Bounds on LiHe₂H⁶⁺ (square, R = 1.25 bohr) carried over from other molecules

Two electrons move in the continuum around fixed nuclei: Li, He(1), H and He(2) go round a square of side R, where R = 1.25. In atomic units Ĥ = h₁ + h₂ + 1/r₁₂, with h = −∇²/2 − 3/r_Li − 2/r_He(1) − 1/r_H − 2/r_He(2). Energies omit the nuclear repulsion, 2·2/1.25 + 2·6/1.25 + 3/1.7678 + 4/1.7678 ≈ 16.760. The point group is C2v, with Li at (0, 0, 0.66), He(1) at (0, 0.88, −0.22), H at (0, 0, −1.10) and He(2) at (0, −0.88, −0.22). How well do certified results for other charges and sizes bound the energy E of its lowest singlet and triplet, with no new integral?

Bounds are rounded outwards (lower ones down, upper ones up), with L/κ and its weighted sum rounded down and the cost of missing charge up. Percentages come from the printed numbers.

Let another molecule have the certified lower bound L, and fit on some of these centres when enlarged κ times. Scaling gives κT − ΣZ/r + 1/r₁₂ ≥ L/κ with its charges Z, where T is the kinetic energy. Averaging over equivalent placings shares those charges out. From a library of solved molecules of comparable charge and size, a linear program picks some, with weights w that use no more repulsion than Ĥ has (Σw ≤ 1), and leave a share t = 1 − Σwκ ≥ 0 of T. If charges totalling z are missing once w is rounded down, they and tT are bounded like a hydrogenic atom, which costs z²/t for singlets and 5z²/(8t) for triplets. Then E is at least Σ wL/κ less that cost. Each row names a molecule, its charges and the centres that it is put on, and κ is the first two centres' distance here over that in the molecule (rounded up if irrational).

singlets of diatomics | L | κ | Z at Li | Z at He(1) | Z at H | L/κ | w
Li₂⁴⁺ (3, 3) on Li, He(1) | −11.539 | 1.25/2 = 0.625 | 3 | 1.5 | 0 | −18.463 | 0.246
Li₂⁴⁺ (3, 3) on Li, H | −11.539 | 1.767767/2 ≈ 0.88389 | 3 | 0 | 3 | −13.055 | 0.002
Li₂⁴⁺ (3, 3) on He(1), He(2) | −11.539 | 1.767767/2 ≈ 0.88389 | 0 | 3 | 0 | −13.055 | 0.333
B₂⁸⁺ (5, 5) on Li, He(1) | −34.558 | 1.25/1 = 1.25 | 5 | 2.5 | 0 | −27.647 | 0.252
C₂¹⁰⁺ (6, 6) on Li, H | −44.857 | 1.767767/1.25 ≈ 1.41422 | 6 | 0 | 6 | −31.719 | 0.165
weighted sum |  | 0.99819945 | 2.994 | 1.998 | 0.996 | −21.1161 | 0.998

With z = 0.006 + 2·0.002 + 0.004 and t = 0.00180055, E ≥ −21.1161 − 0.1089 = −21.2250.

singlets of up to three centres | L | κ | Z at Li | Z at He(1) | Z at H | L/κ | w
He₃⁴⁺ (2, 2, 2) on He(1), Li, He(2) | −7.594 | 1.25/2 = 0.625 | 2 | 2 | 0 | −12.151 | 0.331
Li₃⁷⁺ (3, 3, 3) on He(1), Li, He(2) | −16.408 | 1.25/1.5 = 5/6 | 3 | 3 | 0 | −19.690 | 0.337
BeLiH⁶⁺ (4, 1, 3) on Li, He(1), H | −20.150 | 1.25/1 = 1.25 | 4 | 0.5 | 3 | −16.120 | 0.018
BeLiHe⁷⁺ (4, 2, 3) on Li, He(1), H | −24.998 | 1.25/0.8 = 1.5625 | 4 | 1 | 3 | −15.999 | 0.306
Be₂Li⁹⁺ (4, 3, 4) on Li, He(1), H | −31.781 | 1.25/0.8 = 1.5625 | 4 | 1.5 | 4 | −20.340 | 0.006
weighted sum |  | 4789/4800 | 2.993 | 1.997 | 0.996 | −15.9655 | 0.998

With z = 0.007 + 2·0.003 + 0.004 and t = 11/4800, E ≥ −15.9655 − 0.1262 = −16.0917.

singlets of up to four centres | L | κ | Z at Li | Z at He(1) | Z at H | L/κ | w
He₃⁴⁺ (2, 2, 2) on He(1), Li, He(2) | −7.594 | 1.25/2 = 0.625 | 2 | 2 | 0 | −12.151 | 0.16
Li₃⁷⁺ (3, 3, 3) on He(1), Li, He(2) | −16.408 | 1.25/1.5 = 5/6 | 3 | 3 | 0 | −19.690 | 0.18
Be₃¹⁰⁺ (4, 4, 4) on He(1), Li, He(2) | −36.390 | 1.25/0.8 = 1.5625 | 4 | 4 | 0 | −23.290 | 0.16
LiHeH₂⁵⁺ (3, 1, 2, 1) on Li, He(1), H, He(2) | −13.038 | 1.25/1.25 = 1 | 3 | 1 | 2 | −13.038 | 0.5
weighted sum |  | 1 | 3 | 2 | 1 | −15.7338 | 1

No charge is missing, so E ≥ −15.7338. From above, the library's best singlet trial function for this shape, that of LiHeH₂⁵⁺ (3, 2, 1, 1) on Li, He(1), H, He(2), with κ = 1, has T ≤ 6.777, 1/r₁₂ ≤ 1.396 and Σ1/r ≥ 4.888 at Li, 2.075 at He(1), 1.299 at H and 1.643 at He(2), so E ≤ 6.777 + (1.396 − 3·4.888 − 2·2.075 − 1.299 − 2·1.643) ≤ −15.226.

triplets of diatomics | L | κ | Z at Li | Z at He(1) | Z at H | L/κ | w
LiHe³⁺ (3, 2) on Li, H | −7.841 | 1.767767/3 ≈ 0.58926 | 3 | 0 | 2 | −13.307 | 0.238
Li₂⁴⁺ (3, 3) on He(1), He(2) | −11.508 | 1.767767/2 ≈ 0.88389 | 0 | 3 | 0 | −13.020 | 0.137
BeLi⁵⁺ (4, 3) on Li, H | −15.518 | 1.767767/2 ≈ 0.88389 | 4 | 0 | 3 | −17.557 | 0.174
B₂⁸⁺ (5, 5) on Li, He(1) | −34.001 | 1.25/1 = 1.25 | 5 | 2.5 | 0 | −27.201 | 0.317
C₂¹⁰⁺ (6, 6) on He(1), He(2) | −44.837 | 1.767767/1.25 ≈ 1.41422 | 0 | 6 | 0 | −31.705 | 0.132
weighted sum |  | 0.99806071 | 2.995 | 1.9955 | 0.998 | −20.8136 | 0.998

With z = 0.005 + 2·0.0045 + 0.002 and t = 0.00193929, E ≥ −20.8136 − 0.0826 = −20.8962.

triplets of up to three centres | L | κ | Z at Li | Z at He(1) | Z at H | L/κ | w
He₃⁴⁺ (2, 2, 2) on Li, He(1), H | −7.376 | 1.25/2 = 0.625 | 2 | 1 | 2 | −11.802 | 0.06
He₃⁴⁺ (2, 2, 2) on He(1), Li, He(2) | −7.376 | 1.25/2 = 0.625 | 2 | 2 | 0 | −11.802 | 0.41
BeHe₂⁶⁺ (2, 4, 2) on He(1), Li, He(2) | −18.096 | 1.25/1 = 1.25 | 4 | 2 | 0 | −14.477 | 0.25
Li₃⁷⁺ (3, 3, 3) on He(1), Li, He(2) | −16.009 | 1.25/1.5 = 5/6 | 3 | 3 | 0 | −19.211 | 0.06
Be₃¹⁰⁺ (4, 4, 4) on Li, He(1), H | −34.012 | 1.25/0.8 = 1.5625 | 4 | 2 | 4 | −21.768 | 0.22
weighted sum |  | 1 | 3 | 2 | 1 | −15.1079 | 1

No charge is missing, so E ≥ −15.1079.

triplets of up to four centres | L | κ | Z at Li | Z at He(1) | Z at H | L/κ | w
BeHe₂⁶⁺ (2, 4, 2) on He(1), Li, He(2) | −18.096 | 1.25/1 = 1.25 | 4 | 2 | 0 | −14.477 | 0.5
He₄⁶⁺ (2, 2, 2, 2) on Li, He(1), H, He(2) | −12.495 | 1.25/1.25 = 1 | 2 | 2 | 2 | −12.495 | 1/6
He₄⁶⁺ (2, 2, 2, 2) on Li, He(1), H, He(2) | −9.382 | 1.25/2 = 0.625 | 2 | 2 | 2 | −15.012 | 1/3
weighted sum |  | 1 | 3 | 2 | 1 | −14.3250 | 1

No charge is missing, so E ≥ −14.3250. From above, the library's best triplet trial function for this shape, that of LiHeH₂⁵⁺ (3, 2, 1, 1) on Li, He(1), H, He(2), with κ = 1, has T ≤ 7.394, 1/r₁₂ ≤ 0.765 and Σ1/r ≥ 3.891 at Li, 2.879 at He(1), 1.522 at H and 1.454 at He(2), so E ≤ 7.394 + (0.765 − 3·3.891 − 2·2.879 − 1.522 − 2·1.454) ≤ −13.702.

Solving this system directly shows the losses. In brackets is each bound's distance from the direct upper bound, relative to the ionization energy (the ion's ground energy, from a separate trial function, less this level's upper bound: −8.436 + 15.338 = 6.902 for ¹A₁, −8.436 + 13.823 = 5.387 for ³A₁):

spin | direct enclosure | direct, without electron repulsion | carried lower bounds | carried upper bound
singlet | [−15.3383807, −15.3383105] | −16.878 (22%) | −21.2250 (85%), −16.0917 (11%), −15.7338 (5.7%) | −15.226 (1.6%)
triplet | [−13.823372, −13.823230] | −14.622 (15%) | −20.8962 (131%), −15.1079 (24%), −14.3250 (9.3%) | −13.702 (2.3%)

The carried bounds alone put the triplet at least 0.9010 above the singlet.